Onsager's bound for 28 ions in an anisotropic harmonic trap

28 classical point ions move in three dimensions: 20 of kind A (charge q = 1) and 8 of kind B (charge q = 3). A pair at distance r has the energy qq′/r, and the trap gives each particle q(2x² + 2y² + 3z²)/2. Enclose the lowest energy E₀.

Bounds are rounded outwards (lower ones down, upper ones up), and the balanced spring constants down. Gaps come from the printed bounds, and shares of the gap are rounded so that they add up.

Onsager's idea is to smear each charge over a ball of radius a. By Newton's theorem that can only lower the repulsions, and it adds the self-energy 3q²/(5a). The result is a charged fluid, whose energy is convex in its density, so it can't lie below the fluid's equilibrium.

The fluid. A uniform ellipsoid with charge Q = 44 cancels the trap if its semi-axes have the product 3Q/7 = 132/7 and its depolarizing factors are 2/7, 2/7 and 3/7. The semi-axes X, Y, Z = 2.98544, 2.98544, 2.11574 balance spring constants of 1.99998, 1.99998, 2.99998, just below the true ones, which keeps the bound valid. Its energy is 0.9Q² R_F(X², Y², Z²) = 1742.4 × 0.371819 ≈ 647.857, with Carlson's elliptic integral.

Smearing also raises a particle's trap energy by (7/10)qa². The two costs are least at a³ = (3/7)q, when the ball has the fluid's density, and then total 0.9q²/a. The table uses the unrounded a.
kind | a | cost each | cost in all
A | 0.7539 | 1.19372 | 23.874
B | 1.0874 | 7.4491 | 59.593
Subtracting 83.467 gives E₀ ≥ 564.39.

The best of 300 numerical descents gives 564.39 ≤ E₀ ≤ 565.66. Smearing adds 7.949 to each of its second moments Σqx², which the table compares with the fluid's.
axis | fluid's edge | farthest particle | fluid's moment | crystal's | smeared crystal's
x | 2.99 | 2.44 | 78.43 | 70.39 | 78.34
y | 2.99 | 2.50 | 78.43 | 70.75 | 78.70
z | 2.12 | 1.64 | 39.39 | 31.60 | 39.55

Overlapping balls account for 11.0% of the gap (uncertified, from unrounded values): 28 AA pairs within 1.51, the closest at 1.24 (1.3%); 46 AB pairs within 1.84, the closest at 1.48 (6.9%) and 13 BB pairs within 2.17, the closest at 1.85 (2.8%). The rest is the smeared crystal's energy above the fluid's. Relative to the correlation energy, 82.20, by which the crystal undercuts the 647.857 of the fluid, the gap is 1.5%. Other shapes, each at its best size, do no better:
smearing | lower bound | gap
hollow spheres | 560.22 | 6.6%
Gaussian clouds | 561.55 | 5.0%
balls of one radius, 0.964 | 561.97 | 4.5%

By the virial theorem the trap holds a third of E₀, so in any ground state its energy is between 188.13 and 188.56.